Zero-energy scattering off a soft barrier

(a) In three dimensions H = −∇² + V (ħ²/2m = 1), with V = 6r² for r < 1 and V = 0 beyond. The regular zero-energy solution with ℓ = 0 has the radial part 1 − a/r outside. Enclose a.
(b) The regular zero-energy solution with ℓ = 2 has the radial part r²(1 − a/r⁵) outside. The rest is as in (a).

Bounds are rounded outwards (lower ones down, upper ones up). Gaps and percentages come from the rounded numbers as printed.

(a) Write that part as f. Then f + Kf = 1, where K takes each rⁿ in Vf to (n + 3 − rⁿ⁺²)/((n + 2)(n + 3)). K is positive for the product (f, g) = ∫Vfg r²dr, and a = (1, (1 + K)⁻¹1). The Born terms are mₖ = (1, Kᵏ1).

m₀ = (1, 1) = 6/5. As K ≥ 0, a ≤ 6/5 = 1.2.

K1 = 3/2 − 3r⁴/10, so m₁ = (1, K1) = 9/5 − 1/5 = 8/5. Schwinger's a ≥ 2(1, g) − (g, (1 + K)g) with constant g gives a ≥ m₀²/(m₀ + m₁) = (6/5)²/(14/5) = 18/35 > 0.51428571.

m₂ = (K1, K1) = 27/10 − 3/5 + 27/650 = 696/325. The same step on m₀ − a = (1, K(1 + K)⁻¹1) gives a ≤ m₀ − m₁²/(m₁ + m₂) = 6/5 − (8/5)²/(1216/325) = 49/95 < 0.51578948.

K²1 = 81/40 − 9r⁴/20 + r⁸/40, so m₃ = (K1, K²1) = 729/200 − 171/200 + 207/2600 − 9/3400 = 3168/1105. With g spanned by 1 and K1, the matrix of 1 + K is M = [[14/5, 1216/325], [1216/325, 27672/5525]], and b = (m₀, m₁) gives a ≥ b·M⁻¹b = 18/35 + (−8/2275)²/(22184/2513875) = 1430/2773 > 0.51568698.

m₄ = (K²1, K²1) = 19683/4000 − 243/200 + 729/5200 − 27/3400 + 1/5600 = 742208/193375. Now the matrix of K + K² is M = [[1216/325, 27672/5525], [27672/5525, 1296608/193375]], and b = (m₁, m₂) gives a ≤ m₀ − b·M⁻¹b = 6/5 − [13/19 + (−27/104975)²/(40549/62460125)] < 0.51568758.

So 0.51568698 ≤ a ≤ 0.51568758, a gap of 0.00012% of a itself. Numerically (uncertified) a ≈ 0.515687560. On the same scale the lower bounds 0.51428571 and 0.51568698 miss it by 0.27% and 0.00011%, and the upper bounds 1.20000000, 0.51578948 and 0.51568758 by 133%, 0.020% and under 0.00001%. The partial sums of the Born series Σ(−1)ᵏmₖ are 1.20, −0.400, 1.74, −1.13 and 2.71, and it diverges, since its terms have begun to grow.

(b) Write that part as r²f. Then f + Kf = 1, where K takes each rⁿ in Vf to ((n + 7)/5 − rⁿ⁺²)/((n + 2)(n + 7)). K is positive for the product (f, g) = (1/5)∫Vfg r⁶dr, and a = (1, (1 + K)⁻¹1).

m₀ = (1, 1) = 2/15. As K ≥ 0, a ≤ 2/15 < 0.1333334.

K1 = 3/10 − r⁴/6, so m₁ = (1, K1) = 1/25 − 1/65 = 8/325. Schwinger's a ≥ 2(1, g) − (g, (1 + K)g) with constant g gives a ≥ m₀²/(m₀ + m₁) = (2/15)²/(154/975) = 26/231 > 0.1125541.

m₂ = (K1, K1) = 3/250 − 3/325 + 1/510 = 392/82875. The same step on m₀ − a = (1, K(1 + K)⁻¹1) gives a ≤ m₀ − m₁²/(m₁ + m₂) = 2/15 − (8/325)²/(2432/82875) = 167/1482 < 0.1126856.

K²1 = 13/200 − r⁴/20 + r⁸/104, so m₃ = (K1, K²1) = 13/5000 − 31/13000 + 7/8840 − 1/10920 = 2656/2900625. With g spanned by 1 and K1, the matrix of 1 + K is M = [[154/975, 2432/82875], [2432/82875, 16376/2900625]], and b = (m₀, m₁) gives a ≥ b·M⁻¹b = 26/231 + (−8/51051)²/(8/41327) = 646/5733 > 0.1126809.

So 0.1126809 ≤ a ≤ 0.1126856, a gap of 0.0042% of a itself. Numerically (uncertified) a ≈ 0.11268099. On the same scale the lower bounds 0.1125541 and 0.1126809 miss it by 0.11% and under 0.0001%, and the upper bounds 0.1333334 and 0.1126856 by 18% and 0.0041%. The partial sums of the Born series Σ(−1)ᵏmₖ are 0.133, 0.109, 0.113 and 0.113.